Building the Kantorovich potential of four electrons on 8 sites of a square lattice

A finite lattice model has four electrons, at most one per site. The sites are A (1,0), B (2,0), C (0,1), D (1,1), E (2,1), F (3,1), G (1,2), H (2,2):

    A B
  C D E F
    G H

The gate-screened pair energy 200(1/r − 1/√(r² + 9)) is rounded to w = 137, 81, 45, 36, 20 at squared distances r² = 1, 2, 4, 5, 9. The mean occupations are ρ = A 0.4, B 0.4, C 0.8, D 0.6, E 0.8, F 0.4, G 0.2, H 0.4. A plan is a mixture of configurations (lists of occupied sites) with these means, and V is the least mean repulsion of any plan. No quantum state with these occupations has less.

The pair energies are
    B  C   D   E   F   G   H
A 137 81 137  81  36  45  36
B     36  81 137  81  36  45
C        137  45  20  81  36
D            137  45 137  81
E                137  81 137
F                     36  81
G                        137

Given any potential u on the sites, call a configuration's repulsion minus its sum of u its net energy. If c is the lowest of the 70 net energies, averaging gives V ≥ c + Σ u_i ρ_i. Start from the potential of ρ less the one unit of charge nearest the site (its own first), rounded: u = A 222, B 217, C 176, D 329, E 304, F 157, G 204, H 197. The lowest is BCDH, with c = 416 − 217 − 176 − 329 − 197 = −503, so V ≥ −503 + 939.4 = 436.4.

If every lowest configuration has at most k electrons in a set S, but ρ(S) > k, raising u on S by δ gains δ(ρ(S) − k), until a fuller configuration ties. Each step scans many sets for an S with a large gain. It lists the configurations that are lowest, then one that ties with them soonest and its present net energy.
1. S = DE has ρ = 1.4 but gets 1 from BCDH. BCDE has 2 there, at 573 − 217 − 176 − 329 − 304 = −453, so δ = 50. Now u = (222, 217, 176, 379, 354, 157, 204, 197), c = −553, V ≥ 456.4.
2. S = EFGH has ρ = 1.8 but gets 1 from BCDE, BCDH. BDEG has 2 there, at 609 − 217 − 379 − 354 − 204 = −545, so δ = 8. Now u = (222, 217, 176, 379, 362, 165, 212, 205), c = −561, V ≥ 462.8.
3. S = ABCEFH has ρ = 3.2 but gets at most 3 from BCDE, BCDH, BDEG, CDEF. ACEH has 4 there, at 416 − 222 − 176 − 362 − 205 = −549, so δ = 12. Now u = (234, 229, 188, 379, 374, 177, 212, 217), c = −597, V ≥ 465.2.
4. S = BEFGH has ρ = 2.2 but gets 2 from ACEH, BCDE, BCDH, CDEF. BDFH has 3 there, at 414 − 229 − 379 − 177 − 217 = −588, so δ = 9. Now u = (234, 238, 188, 379, 383, 186, 221, 226), c = −615, V ≥ 467.
5. S = ADG has ρ = 1.2 but gets 1 from ACEH, BCDE, BCDH, BDFH, CDEF. ADEH has 2 there, at 609 − 234 − 379 − 383 − 226 = −613, so δ = 2. Now u = (236, 238, 188, 381, 383, 186, 223, 226), c = −617, V ≥ 467.4.
6. S = G has ρ = 0.2 but gets none from ACEH, ADEH, BCDE, BCDH, BDFH, CDEF. ACEG has 1 there, at 414 − 236 − 188 − 383 − 223 = −616, so δ = 1. Now u = (236, 238, 188, 381, 383, 186, 224, 226), c = −617, V ≥ 467.6.

The lowest configurations can now be mixed into ρ, and such a plan attains the bound:
probability | configuration | repulsion | sum of u
0.2 | ACEG | 81 + 81 + 45 + 45 + 81 + 81 = 414 | 1031
0.2 | ACEH | 81 + 81 + 36 + 45 + 36 + 137 = 416 | 1033
0.2 | BCDE | 36 + 81 + 137 + 137 + 45 + 137 = 573 | 1190
0.2 | BDFH | 81 + 81 + 45 + 45 + 81 + 81 = 414 | 1031
0.2 | CDEF | 137 + 45 + 20 + 137 + 45 + 137 = 521 | 1138
Hence V = 0.2·414 + 0.2·416 + 0.2·573 + 0.2·414 + 0.2·521 = 467.6, which is 117.32 below the mean field, Σ_{i<j} w_ij ρ_i ρ_j = 584.92. Relative to that 117.32, the gap was 27% initially, 9.5% after step 1, 2.0% after step 3 and 0.17% after step 5.

Since c doesn't depend on ρ, the same u is a tangent bound for every other density:
charge moved | tangent bound | exact | an optimal plan
0.2 from G to C | 467.6 − 0.2·36 = 460.4 | 465.2 | 0.2 ACEF + 0.2 ACEH + 0.2 BCDE + 0.2 BCDH + 0.2 CDEF
0.2 from G to F | 467.6 − 0.2·38 = 460 | 464.8 | 0.2 ACEF + 0.2 ACEH + 0.2 BCDE + 0.2 BDFH + 0.2 CDEF
0.4 from E to B | 467.6 − 0.4·145 = 409.6 | 429.8 | 0.4 BCDH + 0.2 ABEG + 0.2 ACEF + 0.2 BCDF
0.4 from H to G | 467.6 − 0.4·2 = 466.8 | 467.6 | 0.4 ACEG + 0.2 BCDE + 0.2 BDFG + 0.2 CDEF